Raising a lower bound a few operators at a time: 3 electrons in 5 orbitals of Mg₃⁺ as a straight chain with spacing 4.20 Å

Mg₃⁺, as a straight chain with spacing 4.20 Å. It lies along z. We keep 3 electrons in 5 localized ROHF/cc-pVDZ orbitals of the doublet, and freeze the other 32. Filled in the mean field: 1 = σ(Mg1–Mg2). Half filled: 2 = σ*(Mg1–Mg2–Mg3). Empty: 3 = px(Mg1), 4 = px(Mg2), 5 = pz(Mg1).

Let a_p and b_p remove an up and a down electron from orbital p, and E_pq = a_p†a_q + b_p†b_q. Then H = Σ h_pq E_pq + ½ Σ (pq|rs) (E_pq E_rs − δ_qr E_ps) is defined by these rounded integrals, with h_pq = h_qp and (pq|rs) = (qp|rs) = (rs|pq). Any others are set to zero. That can drop small repulsion integrals, apart from their mean field, which we add to h. With that and the rounding, this H is only a model of the active space. Energies are in millihartree.
h11 = −791, h22 = −698, h33 = −601, h44 = −572, h55 = −599, h12 = 4, h15 = −40, h25 = −3, h34 = −15
(11|11) = 254, (11|22) = 159, (11|33) = 237, (11|44) = 145, (11|55) = 241, (22|22) = 226, (22|33) = 130, (22|44) = 226, (22|55) = 135, (33|33) = 256, (33|44) = 114, (33|55) = 231, (44|44) = 258, (44|55) = 117, (55|55) = 267
(12|12) = 34, (13|13) = 46, (14|14) = 8, (15|15) = 48, (23|23) = 8, (24|24) = 43, (25|25) = 11, (35|35) = 15
(11|12) = 32, (11|15) = 22, (11|25) = −2, (22|12) = −35, (22|15) = 12, (22|25) = 19, (22|34) = −2, (33|12) = 44, (33|15) = 4, (33|25) = −10, (44|12) = −44, (44|15) = 16, (44|25) = 23, (55|12) = 43, (55|15) = −6, (55|25) = −17
(12|15) = −6, (12|25) = −13, (13|14) = 3, (13|23) = 19, (13|24) = −6, (13|35) = −2, (13|45) = 2, (14|24) = −17, (14|35) = 2, (14|45) = −2, (15|25) = 18, (15|34) = 3, (23|24) = −3, (23|35) = −2, (24|35) = −2, (24|45) = 5

E₀ is the lowest energy of this finite-basis H for 3 electrons with total spin 1/2. ⟨H⟩ is linear in the moments γ_pq = ⟨E_pq⟩ and Γ(pq|rs) = ⟨E_pq E_rs⟩ − δ_qr γ_ps, the spin-free one- and two-electron reduced density matrices (RDMs). As H is real, we can take the state to be real, with γ_pq = γ_qp and Γ(pq|rs) = Γ(rs|pq) = Γ(qp|sr). Minimizing ⟨H⟩ over all values of the moments that meet a chosen set of necessary conditions is a semidefinite program, and gives a lower bound (the variational 2-RDM method, or bootstrap).

Our operators are the excitations E_pq, the triplet excitations M_pq = √6 b_p†a_q, the singlet pairs S_pq = b_q a_p + b_p a_q, the triplet pairs T_pq = √6 a_q a_p, the hole pairs S† and T†, and c_p = √2 a_p and c†. The square roots only clear fractions. Averaging a state over all directions of its spin leaves γ and Γ unchanged, so we always do so, for trial states too. Then γ and Γ determine the averages of our operators' products. Normal ordering gives
⟨E_pq†E_rs⟩ = δ_pr γ_qs + Γ(qp|rs)
⟨M_pq†M_rs⟩ = 3δ_pr γ_qs − Γ(qp|rs) − 2Γ(qs|rp)
⟨S_pq†S_rs⟩ = Γ(pr|qs) + Γ(ps|qr)
⟨T_pq†T_rs⟩ = Γ(pr|qs) − Γ(ps|qr)
For holes, add 2δ_pq w_rs + 2δ_rs w_pq − δ_ps w_rq − δ_rq w_ps to each Γ(pq|rs), where w = δ − γ.

The N-representability conditions that we impose are:
- Sum rules, two for the number of electrons and one for the total spin: Σ γ_pp = 3, Σ_r Γ(pq|rr) = 2γ_pq and Σ Γ(pq|qp) = 0.
- Box bounds: 0 ≤ γ_pp ≤ 2, 0 ≤ Γ(pp|qq) ≤ 4, and any other γ is within ±1 and Γ within ±2.
- ⟨A†A⟩ ≥ 0 for each single operator A above.
- The square O†O has ⟨O†O⟩ ≥ 0 for every real combination O of the operators in a chosen basis, so that their moment matrix ⟨A†B⟩ is positive semidefinite. It has a block for each type of operator, and the constant 1 counts as type E. Complete blocks give the P (S, T), Q (S†, T†) and G (E, M) conditions.

This H is small enough to diagonalize, so we do that first. To make a trial state, we take the main kets of the exact lowest state, and optimize and round their amplitudes. This trial state, which we don't normalize, gives an upper bound. In its kets, pq creates the singlet pair a_p†b_q† + a_q†b_p†, pp creates a_p†b_p†, and a lone p creates a_p†.
ψ = 100|11 2⟩ − 13|33 2⟩ − 13|55 2⟩ + 9|12 5⟩ + 6|33 1⟩ − 5|44 1⟩ + 5|55 1⟩ − 4|11 5⟩ + 3|15 2⟩ − 2|34 2⟩ − 2|44 2⟩
Its energy is U ≈ −1759.453, and its correlation energy, counted from its first ket, is 17.5. The orbitals hold 1.91, 0.99, 0.04, 0.01 and 0.05 electrons. By the gap we mean U minus the lower bound, and by a gain or loss a rise or fall of the lower bound. We also solve with complete blocks beforehand, and use that bound and E₀ to judge our progress and decide when to stop.

We start with the operators that come nearest to annihilating ψ, those whose ⟨A†A⟩ in ψ is under 0.7 times its average over all states with this number and spin:
Block E: all but the constant, E11, E21, E22, E31, E32, E41, E42, E51 and E52
Block M: all but M21, M22, M31, M32, M41, M42, M51 and M52
Block S: all but S11 and S12
Block S†: S11†, S12†, S13†, S14†, S15†, S22†
Block T: all but T12
Block T†: T12†, T13†, T14†, T15†
Block c: c3, c4, c5
Block c†: c1†
The bound is then −2290.

At each step we look for single operators or small groups that would rule out the current minimizer, and shortlist them, mainly by cheap estimates that use ψ. We try each candidate by solving again, and keep the one that raises the bound most per operator. Those that we show or work through are picked afterwards: the winner, and a sample that favours large gains and violations. Choices are made before rounding, and ties or very near ties are broken arbitrarily. Gains, losses and computed bounds follow from the rounded gaps, so a very small gain or loss shows as zero. Moments, matrix entries, weights and other diagnostics are each rounded from unrounded values, so they can disagree in the last digits, or show as zero when small. Numbers are computed in floating point unless they are called proved. Proved bounds are rounded outwards, and the windows between them come from the printed numbers, as do percentages. By the minimizer we mean the optimal moments, taken near their analytic centre if they aren't unique.

The dual solution is a certificate: it writes ⟨H⟩ as the bound plus nonnegative terms, such as weighted squares. A term's slack is its value in ψ, so the slacks add up to the gap and show where the bound, or ψ, falls short. In a tight certificate, an operator's square can therefore have a large weight only if the operator nearly annihilates ψ. A certificate's split into squares isn't unique, so squares that we quote in different places can come from different splits. In tables, O combines the new operators, and perhaps some already in the basis, so that its square has a negative average at the minimizer.

Step 1. The gap is 531. We try 45 candidates, and show 7.
Terms with most slack, taking at most one from each block: 48(2 + Γ(15|15)) has 84; 46(2 + Γ(13|13)) has 81; 38(2 + Γ(13|23)) has 74.
The off-diagonal moments that lower the minimizer's energy most, relative to ψ, are Γ(15|15) = −2 (−0.25 in ψ; coefficient 48 in ⟨H⟩, counting every term with this moment), γ15 = 1 (−0.02 in ψ; coefficient −80 in ⟨H⟩), Γ(13|13) = −2 (−0.25 in ψ; coefficient 46 in ⟨H⟩) and Γ(13|23) = −2 (−0.06 in ψ; coefficient 38 in ⟨H⟩).
add | O | ⟨O†O⟩ | in ψ | gain
E31 | E13 + E14 + E31 | −6.0 | 1.4 | 186
M22 | M15 + 0.7 M22 | −5.5 | 1.2 | 59
M41 | M13 + M14 − M41 | −18 | 5.4 | 100
M51 | M12 − M15 + M51 | −18 | 4.5 | 168
S11 | S11 − S25 + S33 | −12 | 3.0 | 232
S12 | S12 + 0.8 S33 − 0.8 S44 | −12 | 0.7 | 259
T45† | T14† − 0.4 T45† | −1.4 | 1.2 | 7
We keep S12, which takes a singlet pair from σ(Mg1–Mg2) and σ*(Mg1–Mg2–Mg3).

Step 2. The gap is 271.7. We try 37 candidates, and show 9.
Terms with most slack: 48(2 + Γ(15|15)) has 84; 46(2 + Γ(13|13)) has 81; 12(2 − Γ(12|15)) has 24.
(a) The minimizer has Γ(13|13) = −2 (−0.25 in ψ; coefficient 46 in ⟨H⟩), γ11 = 1.65, γ33 = 0.02, Γ(11|33) = 0.01 and Γ(13|31) = −0.01. For O = M13 − 0.7 M31,
⟨O†O⟩ = [3γ33 − 2Γ(11|33) − Γ(13|31)] + 0.49[3γ11 − 2Γ(11|33) − Γ(13|31)] + 4.2Γ(13|13) = 0.05 + 2.42 − 8.40 = −5.93, against 1.9 in ψ.
Adding M31 would constrain Γ(13|13), Γ(13|24), γ15 and Γ(13|14), whose box-bound terms have slack 81 + 24 + 14 + 12 = 131. It gains 98.4.
(b) The minimizer has Γ(13|14) = −2 (−0.04 in ψ; coefficient 6 in ⟨H⟩), Γ(15|15) = −2 (−0.25 in ψ; coefficient 48 in ⟨H⟩), Γ(11|11) = 1.40, Γ(33|44) = 0.01, Γ(34|43) = −0.01, Γ(35|45) = 0.00 and Γ(55|55) = 0.00. For O = S11 + 0.9 S34 + 0.9 S55,
⟨O†O⟩ = 2Γ(11|11) + 0.81[Γ(33|44) + Γ(34|43)] + 1.62Γ(55|55) + 3.6Γ(13|14) + 3.6Γ(15|15) + 3.24Γ(35|45) = 2.80 + 0.00 + 0.00 − 7.20 − 7.20 + 0.00 = −11.60, against 2.8 in ψ.
Adding S11 would constrain Γ(15|15), Γ(13|13), Γ(12|15), Γ(14|14) and Γ(13|14), whose box-bound terms have slack 84 + 81 + 24 + 16 + 12 = 217. It gains 236.0.
(c) The minimizer has γ34 = 0.02, γ44 = 0.18, Γ(13|41) = −0.03 and Γ(14|41) = −0.13. For O = E31 + 0.9 E13 + 0.9 E14,
⟨O†O⟩ = [γ11 + Γ(13|31)] + 0.81[γ33 + Γ(13|31)] + 0.81[γ44 + Γ(14|41)] + 1.8Γ(13|13) + 1.8Γ(13|14) + 1.62[γ34 + Γ(13|41)] = 1.64 + 0.01 + 0.04 − 3.60 − 3.60 − 0.02 = −5.53, against 1.4 in ψ.
Adding E31 would constrain Γ(13|13), Γ(13|24), γ15 and Γ(13|14), whose box-bound terms have slack 81 + 24 + 14 + 12 = 131. It gains 120.2.
Gains from other candidates: E22 → 12.0; M21 → 37.4; M41 → 48.8; S33† → 73.6; S45† → 2.0; S55† → 91.0.
We keep S11, which takes a singlet pair from σ(Mg1–Mg2). The new certificate has S11 in the square of S55 + 0.96 S33 + 0.44 S11 + 0.29 S15 + …, with weight 28, and its cross terms with S11 supply all of the coefficient 48 of Γ(15|15) in ⟨H⟩.

Step 3. The gap is 35.7. We try 24 candidates, and show 12.
Slack in each block or other part of the certificate, leaving out any that rounds to zero: box bounds 24.0, E 0.2, M 1.2, S 5.8, S† 3.5, T 1.0.
(a) The minimizer has Γ(14|23) = −1.91 (0.00 in ψ; coefficient 0 in ⟨H⟩), γ22 = 0.97, γ44 = 0.08, Γ(14|41) = −0.07 and Γ(23|32) = −0.02. For O = E14 + 0.8 E32,
⟨O†O⟩ = [γ44 + Γ(14|41)] + 0.64[γ22 + Γ(23|32)] + 1.6Γ(14|23) = 0.01 + 0.61 − 3.06 = −2.44, against 0.63 in ψ.
Adding E32 gains 19.6.
(b) The minimizer has Γ(13|24) = 2 (0.00 in ψ; coefficient −12 in ⟨H⟩) and Γ(14|23) = −1.91 (0.00 in ψ; coefficient 0 in ⟨H⟩). For A = T12† and B = T34†,
⟨A†A⟩ = 6 − 3γ11 − 3γ22 + Γ(11|22) − Γ(12|21) = 0.40
⟨A†B⟩ = Γ(13|24) − Γ(14|23) = 3.91, ⟨B†B⟩ = 6 − 3γ33 − 3γ44 + Γ(33|44) − Γ(34|43) = 5.60
So O = A − 0.5B has ⟨O†O⟩ = −2.1, against 1.6 in ψ.
Adding T34† would constrain Γ(13|24), whose box-bound term has slack 24.0. It gains 13.2.
(c) The minimizer has Γ(13|24) = 2 (0.00 in ψ; coefficient −12 in ⟨H⟩), Γ(11|44) = 0.12 and Γ(22|33) = 0.03. For O = M14 + 0.5 M32,
⟨O†O⟩ = [3γ44 − 2Γ(11|44) − Γ(14|41)] + 0.25[3γ22 − 2Γ(22|33) − Γ(23|32)] − [2Γ(13|24) + Γ(14|23)] = 0.07 + 0.72 − 2.09 = −1.30, against 0.74 in ψ.
Adding M32 would constrain Γ(13|24), whose box-bound term has slack 24.0. It gains 15.7.
Gains from other candidates: E21 → 1.1; E41 → 19.6; E42 → 22.9; M22 → 2.0; M42 → 9.8; M51 → 0.4; S25† → 1.6; S25†, S33† and S55† → 5.7; T12 → 23.5.
We keep T12, which takes a triplet pair from σ(Mg1–Mg2) and σ*(Mg1–Mg2–Mg3). The new certificate has T12 in the square of T34 + 0.87 T25 − 0.32 T12 − 0.17 T15, with weight 9.3, and its cross terms with T12 supply −6.0 of the coefficient −12 of Γ(13|24) in ⟨H⟩.

If a square averages to −v at the minimizer, forcing it up to zero should raise the bound by about kv²/2, where k is its stiffness. A new operator often gains more than that, since it allows other squares too. One extra solve gives the stiffness of every square: 1/k = gᵀ(∇²Φ)⁻¹g, where g is the gradient of that average with respect to the independent moments, and Φ = −μ Σ log det is the interior-point solver's barrier, summed over the blocks and scalar inequalities, at the central path's point with μ = gap/200. These estimates can be a poor guide, so we leave them out at steps where box bounds account for much of the gap.

Step 4. The gap is 12.20. We try 23 candidates, and show 11.
Slack by part: M 1.3, S 4.4, S† 3.0, T 3.5.
(a) The minimizer has Γ(22|55) = 0.09 (0.04 in ψ) and Γ(12|25) = 0.37 (0.16 in ψ; coefficient −26 in ⟨H⟩). For A = M25, B = M55, C = M15 and D = M21,
⟨A†A⟩ = 3γ55 − 2Γ(22|55) − Γ(25|52) = 0.069
⟨A†B⟩ = −3Γ(25|55) = 0.037, ⟨B†B⟩ = 3γ55 − 3Γ(55|55) = 0.07
⟨A†C⟩ = −2Γ(12|55) − Γ(15|52) = 0.067, ⟨B†C⟩ = −3Γ(15|55) = −0.05, ⟨C†C⟩ = 3γ55 − 2Γ(11|55) − Γ(15|51) = 0.23
⟨A†D⟩ = 3γ15 − Γ(12|25) − 2Γ(15|22) = −0.43, ⟨B†D⟩ = −Γ(12|55) − 2Γ(15|52) = 0.03, ⟨C†D⟩ = −3Γ(12|15) = 0.03, ⟨D†D⟩ = 3γ11 − 2Γ(11|22) − Γ(12|21) = 2.71
So O = A − 0.5B − 0.4C + 0.2D has ⟨O†O⟩ = −0.062, against 0.10 in ψ.
Adding M21 would give the enlarged matrix the lowest eigenvalue −0.058, whose eigenvector's square has stiffness 140, which suggests a gain of 0.24. It gains 0.28.
(b) The minimizer has Γ(11|12) = −0.19 (−0.01 in ψ; coefficient 64 in ⟨H⟩), γ12 = −0.12 (−0.02 in ψ; coefficient 8 in ⟨H⟩), γ22 = 0.954 (0.99 in ψ), γ11 = 1.80, Γ(11|11) = 1.67, Γ(11|22) = 1.79, Γ(12|21) = −0.90, Γ(12|22) = −0.033 and Γ(22|22) = 0.01. For O = E12 − 0.9 E22 + 0.5 E11,
⟨O†O⟩ = [γ22 + Γ(12|21)] + 0.81[γ22 + Γ(22|22)] + 0.25[γ11 + Γ(11|11)] − 1.8Γ(12|22) + [γ12 + Γ(11|12)] − 0.9Γ(11|22) = 0.054 + 0.781 + 0.868 + 0.059 − 0.310 − 1.611 = −0.159, against 0.072 in ψ.
Adding E11 and E22 would give eigenvalue −0.12 and stiffness 650, so we expect 4.7. They gain 4.16, and separately they gain 0.02 and 0.00.
Gains from other candidates: E11 → 0.02; E31 → 0.84; E52 → 1.00; M52 → 0.06; S25† → 1.15; S33† → 0.92; S33† and S55† → 2.66; S44† → 0.18; S55† → 1.22.
We keep E11 and E22. The sum E11 + E33 + E55 counts the electrons in σ(Mg1–Mg2), px(Mg1) and pz(Mg1) together, and that number fluctuates much less than its parts: its variance is 0.012 in ψ, against 0.14 for E11 alone. The new certificate has E11 in the square of E12 − 0.9 E22 − 0.68 E44 + 0.47 E11 + 0.43 E55 + 0.34 E33 + …, with weight 23, and its cross terms with E11 supply 22 of the coefficient 64 of Γ(11|12) in ⟨H⟩.

Step 5. The gap is 8.04. We try 26 candidates, and show 9.
Slack by part: single operators 0.1, E 0.9, M 0.6, S 2.8, S† 1.5, T 2.1.
Terms with most slack: the square of T34 + 0.69 T25 − 0.26 T12 − 0.2 T15 with weight 12 has 1.7; the square of S44 + 0.96 S25 + 0.93 S15 + 0.93 S55 + … with weight 8.8 has 1.5; the square of S11† + 0.72 S22† + 0.33 S12† + … with weight 6.0 has 1.2.
Off the diagonal, the energy is lowered most by Γ(12|22) = 0.10 (0.00 in ψ; coefficient −70 in ⟨H⟩), Γ(13|24) = 0.28 (0.00 in ψ; coefficient −12 in ⟨H⟩), Γ(12|25) = 0.28 (0.16 in ψ; coefficient −26 in ⟨H⟩) and Γ(12|12) = −0.08 (0.00 in ψ; coefficient 34 in ⟨H⟩).
add | lowest eigenvector of the enlarged matrix | eigenvalue −v | eigenvector's square in ψ | k | kv²/2 | gain
E21 | 0.5 E12 − 0.5 E25 − 0.5 E22 + 0.3 E21 + … | −0.051 | 0.048 | 950 | 1.2 | 1.55
E31 | 0.7 E24 − 0.6 E13 − 0.2 E31 − 0.2 E23 + … | −0.046 | 0.030 | 720 | 0.76 | 0.77
E31, E32, E42 | 0.8 E13 − 0.4 E24 + 0.3 E14 − 0.2 E42 + … | −0.10 | 0.055 | 380 | 1.9 | 1.96
M22 | 0.6 M15 + 0.5 M12 + 0.4 M55 + 0.2 M22 + … | −0.056 | 0.12 | 140 | 0.22 | 0.30
S25† | 0.8 S12† + 0.5 S11† − 0.2 S25† − 0.1 S22† + … | −0.058 | 0.089 | 310 | 0.52 | 0.60
S25†, S33† | 0.7 S12† + 0.7 S11† − 0.2 S25† + 0.1 S22† + … | −0.10 | 0.074 | 310 | 1.6 | 1.22
S25†, S33†, S55† | 0.8 S11† + 0.5 S12† + 0.2 S22† − 0.2 S25† + … | −0.16 | 0.028 | 320 | 4.1 | 2.66
S33†, S55† | 0.8 S11† + 0.4 S12† + 0.3 S22† + 0.1 S55† + … | −0.13 | 0.030 | 610 | 5.2 | 1.66
S55† | 0.8 S11† + 0.4 S12† + 0.3 S22† + 0.1 S55† + … | −0.070 | 0.084 | 720 | 1.8 | 0.75
We keep E21, which moves an electron from σ(Mg1–Mg2) to σ*(Mg1–Mg2–Mg3). To see why E25 and E21 go together, note that E25|12 5⟩ = E21|11 2⟩ and E25|15 2⟩ = E21|11 2⟩. In ψ, |12 5⟩, |15 2⟩ and |11 2⟩ have amplitudes 9, 3 and 100, so they cancel in E25 − 0.12 E21. Its square averages to 0.018 in ψ, against 0.036 for E25 alone. The new certificate has E21 in the square of E12 − 0.89 E22 − 0.53 E25 + 0.18 E21 + …, with weight 27, and its cross terms with E21 supply 9.4 of the coefficient 34 of Γ(12|12) in ⟨H⟩.

Step 6. The gap is 6.49. We try 24 candidates, and show 6.
add | eigenvector | −v | in ψ | k | kv²/2 | gain
E31 | 0.7 E13 − 0.7 E24 + 0.2 E31 + 0.1 E23 + … | −0.037 | 0.015 | 1000 | 0.68 | 0.54
E31, E42 | 0.8 E13 − 0.5 E24 + 0.3 E14 − 0.2 E42 + … | −0.067 | 0.037 | 550 | 1.2 | 1.09
E32 | E14 + 0.1 E13 + 0.1 E32 + 0.1 E24 + … | −0.0089 | 0.019 | 540 | 0.02 | 0.05
E42 | 0.8 E13 + 0.5 E14 − 0.2 E35 − 0.2 E42 + … | −0.022 | 0.054 | 1000 | 0.24 | 0.31
M22 | 0.8 M55 + 0.5 M15 − 0.1 M11 + 0.1 M22 + … | −0.014 | 0.042 | 990 | 0.10 | 0.11
S33†, S55† | 0.9 S11† + 0.3 S12† + 0.3 S22† + 0.1 S55† + … | −0.092 | 0.025 | 190 | 0.80 | 0.61
We keep E31 and E42. Note that E13|33 2⟩ = E31|11 2⟩. These kets have amplitudes −13 and 100 in ψ, so they cancel in E13 + 0.13 E31. Its square averages to 0.0045 in ψ, against 0.036 for E13 alone. The new certificate has E31 in the square of E13 + 0.44 E23 + 0.33 E14 + 0.15 E31 + …, with weight 32, and its cross terms with E31 supply 10 of the coefficient 46 of Γ(13|13) in ⟨H⟩.

Step 7. The gap is 5.40. We try 20 candidates.
Slack by part: E 1.6, M 0.6, S 1.6, S† 0.4, T 1.2.
As a check, we then solve for each operator not yet in block E, with these gains: the constant → 0.00; E32 → 0.13; E41 → 0.11; E51 → 0.05; E52 → 0.68.
And for each not yet in block M: M21 → 0.01; M22 → 0.29; M31 → 0.00; M32 → 0.00; M41 → 0.00; M42 → 0.01; M51 → 0.03; M52 → 0.03.
And for each not yet in block S†: S23† → 0.00; S24† → 0.00; S25† → 0.21; S33† → 0.01; S34† → 0.02; S35† → 0.00; S44† → 0.13; S45† → 0.00; S55† → 0.08.
The best of these is also the best of our candidates. We keep E52, which moves an electron from σ*(Mg1–Mg2–Mg3) to pz(Mg1). Note that E12|12 5⟩ = 2 E52|11 2⟩ and E12|15 2⟩ = −E52|11 2⟩. In ψ, |12 5⟩, |15 2⟩ and |11 2⟩ have amplitudes 9, 3 and 100, so they cancel in E12 − 0.15 E52. Its square averages to 0.029 in ψ, against 0.054 for E12 alone. The new certificate has E52 in the square of E12 − 0.82 E22 − 0.58 E44 − 0.11 E52 + …, with weight 27, and its cross terms with E52 supply −6.2 of the coefficient −26 of Γ(12|25) in ⟨H⟩.

Step 8. The gap is 4.72. We try 18 candidates, and show 6.
Terms with most slack: the square of T25 + 0.4 T34 − 0.34 T15 − 0.14 T12 with weight 11 has 0.8; the square of S55 + 0.5 S33 + 0.49 S44 + 0.28 S11 + … with weight 38 has 0.7; the square of E12 − 0.82 E22 − 0.58 E44 + 0.45 E11 + … with weight 27 has 0.7.
add | eigenvector | −v | in ψ | k | kv²/2 | gain
M21 | 0.8 M55 − 0.4 M25 + 0.4 M15 − 0.04 M21 + … | −0.0033 | 0.024 | 4400 | 0.02 | 0.04
M22, M51 | 0.9 M15 + 0.2 M55 + 0.2 M12 − 0.1 M51 + … | −0.079 | 0.023 | 340 | 1.1 | 1.14
M32 | 0.6 M35 + 0.6 M53 − 0.3 M23 + 0.06 M32 + … | −0.0079 | 0.016 | 3200 | 0.10 | 0.15
M51 | 0.9 M15 − 0.3 M25 + 0.3 M12 − 0.1 M51 + … | −0.049 | 0.041 | 250 | 0.30 | 0.50
S25†, S33†, S55† | 0.9 S11† + 0.3 S12† + 0.2 S22† + 0.1 S55† + … | −0.095 | 0.021 | 210 | 0.95 | 0.84
S33†, S55† | 0.9 S11† + 0.2 S12† + 0.2 S22† + 0.1 S55† + … | −0.087 | 0.019 | 190 | 0.72 | 0.68
We keep M22 and M51. Note that M15|55 2⟩ = −M51|11 2⟩. These kets have amplitudes −13 and 100 in ψ, so they cancel in M15 − 0.13 M51. Its square averages to 0.031 in ψ, against 0.13 for M15 alone. The new certificate has M51 in the square of M15 − 0.59 M33 + 0.21 M55 − 0.13 M51 + …, with weight 22, and its cross terms with M51 supply 17 of the coefficient 48 of Γ(15|15) in ⟨H⟩.

Step 9. The gap is 3.58. We try 19 candidates, and show 10.
Slack by part: E 1.50, M 0.65, S 0.89, S† 0.41, T 0.13.
(a) The minimizer has Γ(12|12) = −0.05 (0.00 in ψ; coefficient 34 in ⟨H⟩) and Γ(11|11) = 1.80 (1.89 in ψ). For A = S11†, B = S22† and C = S33†,
⟨A†A⟩ = 4 − 4γ11 + 2Γ(11|11) = 0.147
⟨A†B⟩ = 2Γ(12|12) = −0.0942, ⟨B†B⟩ = 4 − 4γ22 + 2Γ(22|22) = 0.084
⟨A†C⟩ = 2Γ(13|13) = −0.472, ⟨B†C⟩ = 2Γ(23|23) = 0.017, ⟨C†C⟩ = 4 − 4γ33 + 2Γ(33|33) = 3.91
So O = A + B + 0.1C has ⟨O†O⟩ = −0.0093, against 0.11 in ψ.
Adding S33† would give eigenvalue −0.0061 and stiffness 250, so we expect less than 0.01. It gains 0.01.
(b) The minimizer has Γ(15|52) = −0.006 (0.007 in ψ; coefficient 36 in ⟨H⟩) and Γ(12|15) = 0.04 (0.00 in ψ; coefficient −12 in ⟨H⟩). For A = E15, B = E25, C = E21 and D = E51,
⟨A†A⟩ = γ55 + Γ(15|51) = 0.0488
⟨A†B⟩ = Γ(15|52) = −0.0063, ⟨B†B⟩ = γ55 + Γ(25|52) = 0.035
⟨A†C⟩ = Γ(12|15) = 0.038, ⟨B†C⟩ = γ15 + Γ(12|25) = 0.139, ⟨C†C⟩ = γ11 + Γ(12|21) = 0.96
⟨A†D⟩ = Γ(15|15) = −0.265, ⟨B†D⟩ = Γ(15|25) = −0.037, ⟨C†D⟩ = Γ(12|51) = 0.08, ⟨D†D⟩ = γ11 + Γ(15|51) = 1.86
So O = A + 0.9B − 0.2C + 0.2D has ⟨O†O⟩ = −0.012, against 0.028 in ψ.
Adding E51 would give eigenvalue −0.020 and stiffness 1300, so we expect 0.26. It gains 0.33.
Gains from other candidates: E32 → 0.21; M21 → 0.23; S25† and S33† → 0.11; S25†, S33† and S55† → 0.57; S33†, S34† and S55† → 0.32; S33† and S55† → 0.24; S44† → 0.16; S55† → 0.03.
We keep E51, which moves an electron from σ(Mg1–Mg2) to pz(Mg1). Note that E15|55 2⟩ = E51|11 2⟩. These kets have amplitudes −13 and 100 in ψ, so they cancel in E15 + 0.13 E51. Its square averages to 0.0034 in ψ, against 0.035 for E15 alone.

Step 10. The gap is 3.25. We try 15 candidates, and show 8.
Terms with most slack: the square of E12 − 0.83 E22 − 0.64 E44 − 0.63 E25 + … with weight 26 has 0.7; the square of M15 + 0.73 M55 − 0.24 M33 − 0.11 M51 + … with weight 24 has 0.43; the square of S15 + 0.96 S55 + 0.89 S44 + 0.29 S33 + … with weight 18 has 0.41.
add | eigenvector | −v | in ψ | k | kv²/2 | gain
E41 | 0.7 E13 + 0.5 E14 + 0.3 E23 + 0.07 E41 + … | −0.0068 | 0.014 | 5100 | 0.12 | 0.19
E32 | 0.8 E13 + 0.5 E14 + 0.2 E35 + 0.08 E32 + … | −0.0054 | 0.011 | 5500 | 0.08 | 0.19
E32, E41 | 0.7 E13 + 0.5 E14 + 0.2 E23 − 0.2 E24 + … | −0.012 | 0.012 | 3100 | 0.22 | 0.37
M52 | 0.9 M15 − 0.3 M55 + 0.2 M25 − 0.06 M52 + … | −0.0054 | 0.0085 | 1800 | 0.03 | 0.06
S25†, S33†, S55† | 0.8 S11† + 0.5 S12† + 0.3 S22† + 0.1 S55† + … | −0.059 | 0.023 | 180 | 0.31 | 0.32
S33†, S55† | 0.8 S11† + 0.4 S12† + 0.3 S22† + 0.1 S55† + … | −0.048 | 0.029 | 160 | 0.18 | 0.17
S44† | 0.8 S22† − 0.5 S12† + 0.2 S11† + 0.04 S44† + … | −0.0057 | 0.013 | 14000 | 0.23 | 0.17
S44†, S55† | 0.8 S22† + 0.6 S11† − 0.2 S12† + 0.07 S55† + … | −0.011 | 0.039 | 810 | 0.05 | 0.20
We keep E41, which moves an electron from σ(Mg1–Mg2) to px(Mg2). The new certificate has E41 in the square of E13 + 0.31 E14 + 0.29 E23 + 0.05 E41 + …, with weight 37, and its cross terms with E41 supply 3.4 of the coefficient 6 of Γ(13|14) in ⟨H⟩.

Step 11. The gap is 3.06. We try 12 candidates, and show 9.
(a) The minimizer has Γ(12|12) = −0.05 (0.00 in ψ; coefficient 34 in ⟨H⟩) and Γ(11|11) = 1.81 (1.89 in ψ). For A = S22†, B = S11† and C = S33†,
⟨A†A⟩ = 4 − 4γ22 + 2Γ(22|22) = 0.08479
⟨A†B⟩ = 2Γ(12|12) = −0.09134, ⟨B†B⟩ = 4 − 4γ11 + 2Γ(11|11) = 0.1532
⟨A†C⟩ = 2Γ(23|23) = 0.0165, ⟨B†C⟩ = 2Γ(13|13) = −0.4843, ⟨C†C⟩ = 4 − 4γ33 + 2Γ(33|33) = 3.914
So O = A + 0.95B + 0.11C has ⟨O†O⟩ = −0.00072, against 0.10 in ψ.
Adding S33† would give eigenvalue −0.0023 and stiffness 2100, so we expect 0.01. It gains 0.02.
(b) The minimizer has Γ(13|24) = 0.09 (0.00 in ψ; coefficient −12 in ⟨H⟩). For A = E13, B = E31, C = E42 and D = E32,
⟨A†A⟩ = γ33 + Γ(13|31) = 0.04138
⟨A†B⟩ = Γ(13|13) = −0.2421, ⟨B†B⟩ = γ11 + Γ(13|31) = 1.868
⟨A†C⟩ = Γ(13|24) = 0.0867, ⟨B†C⟩ = Γ(13|42) = −0.012, ⟨C†C⟩ = γ22 + Γ(24|42) = 1.003
⟨A†D⟩ = Γ(13|23) = −0.0504, ⟨B†D⟩ = γ12 + Γ(13|32) = −0.066, ⟨C†D⟩ = Γ(23|42) = −0.007, ⟨D†D⟩ = γ22 + Γ(23|32) = 0.98
So O = A + 0.13B − 0.08C + 0.06D has ⟨O†O⟩ = −0.00068, against 0.0074 in ψ.
Adding E32 would give eigenvalue −0.0046 and stiffness 8100, so we expect 0.09. It gains 0.18.
Gains from other candidates: M21 → 0.03; M52 → 0.06; S25† → 0.01; S25†, S33† and S55† → 0.32; S33† and S55† → 0.17; S34† → 0.04; S44† → 0.16.
We keep E32, which moves an electron from σ*(Mg1–Mg2–Mg3) to px(Mg1).

Step 12. The gap is 2.884. We try 12 candidates, and show 7.
add | eigenvector | −v | in ψ | k | kv²/2 | gain
M21 | 0.8 M33 − 0.4 M15 − 0.3 M25 − 0.04 M21 + … | −0.0018 | 0.010 | 4500 | 0.007 | 0.031
M21, M52 | 0.8 M15 + 0.3 M25 − 0.3 M55 − 0.3 M33 + … | −0.0068 | 0.010 | 3700 | 0.086 | 0.212
S25†, S33† | 0.7 S11† + 0.5 S12† + 0.4 S22† + 0.2 S15† + … | −0.014 | 0.071 | 170 | 0.017 | 0.047
S25†, S33†, S55† | 0.8 S11† + 0.5 S12† + 0.3 S22† + 0.1 S55† + … | −0.063 | 0.023 | 180 | 0.36 | 0.364
S33†, S55† | 0.8 S11† + 0.4 S12† + 0.3 S22† + 0.1 S55† + … | −0.051 | 0.029 | 170 | 0.22 | 0.206
S44† | 0.8 S22† − 0.5 S12† + 0.2 S11† + 0.04 S44† + … | −0.0057 | 0.013 | 15000 | 0.24 | 0.174
S55† | 0.8 S11† + 0.6 S22† + 0.1 S12† + 0.1 S55† | −0.0086 | 0.065 | 280 | 0.010 | 0.025
We keep S44†, which puts a singlet pair into px(Mg2). The new certificate has S44† in the square of S22† − 0.69 S12† + 0.29 S11† + 0.04 S44† + …, with weight 22.

Step 13. The gap is 2.710. We try 10 candidates, and show 7.
add | eigenvector | −v | in ψ | k | kv²/2 | gain
M52 | 0.9 M15 + 0.2 M25 − 0.1 M55 − 0.06 M52 + … | −0.0053 | 0.0063 | 2600 | 0.037 | 0.093
S25†, S33†, S55† | 0.8 S11† + 0.5 S12† + 0.3 S22† + 0.1 S55† + … | −0.057 | 0.023 | 170 | 0.28 | 0.332
S25†, S55† | 0.8 S11† + 0.5 S12† + 0.3 S22† − 0.1 S25† + … | −0.015 | 0.072 | 160 | 0.018 | 0.059
S33†, S55† | 0.9 S11† + 0.4 S12† + 0.3 S22† + 0.1 S55† + … | −0.047 | 0.028 | 160 | 0.18 | 0.182
S34† | 0.8 S22† − 0.5 S12† + 0.2 S11† + 0.03 S34† + … | −0.0019 | 0.013 | 19000 | 0.034 | 0.052
S34†, S55† | 0.7 S22† + 0.7 S11† − 0.1 S12† + 0.08 S55† + … | −0.0086 | 0.045 | 540 | 0.020 | 0.077
S55† | 0.7 S22† + 0.7 S11† + 0.08 S55† − 0.08 S12† + … | −0.0057 | 0.047 | 550 | 0.009 | 0.025
We keep S25†, S33† and S55†.

With 18 operators added, the bound is −1761.831 and the gap is 2.378. We stop here, because little is left to gain in this way.

To judge what completing one block would gain, we can add up kv²/2 over the negative eigenvectors that it would have at the last minimizer:
block | lowest eigenvalue | Σ kv²/2 | gain
E | 0 | 0 | 0.000
M | −0.010 | 0.089 | 0.289
S† | −0.0032 | 0.046 | 0.064
T† | 0.15 | 0 | 0.000
Completing every block, which gives all of P, Q and G, would leave a gap of 2.019. Adding the T1 and T2 conditions as well, ⟨O†O + OO†⟩ ≥ 0 for every cubic O, would leave 0.311.

The sum-of-squares certificate for the conditions that we chose, rounded to rational numbers and verified in exact arithmetic, proves E₀ ≥ −1761.832. These are some of its main squares:
weight | operator | slack
50 | E13 − 0.48 E53 + 0.48 E35 + 0.26 E23 + … | 0.38
33 | S33 + 0.42 S55 + 0.2 S11 + 0.19 S12 + … | 0.06
24 | S55 − 0.48 S25 + 0.22 S12 + 0.15 S11 + … | 0.16
23 | M15 + 0.58 M55 − 0.35 M33 − 0.12 M51 + … | 0.34
21 | E12 − 0.98 E22 + 0.59 E33 − 0.55 E44 + … | 0.25
6.0 | S12† + 0.88 S11† − 0.19 S25† + 0.15 S55† + … | 0.25
Since E13 takes an electron from the nearly empty px(Mg1), it nearly annihilates ψ, and its square averages to only 0.036 there.

With the trial state, we have proved −1761.832 ≤ E₀ ≤ −1759.453, a window of 2.379, or 14% of ψ's correlation energy. Our earlier diagonalization gave E₀ ≈ −1759.719, so the lower bound is off by 2.113 and the upper by 0.266.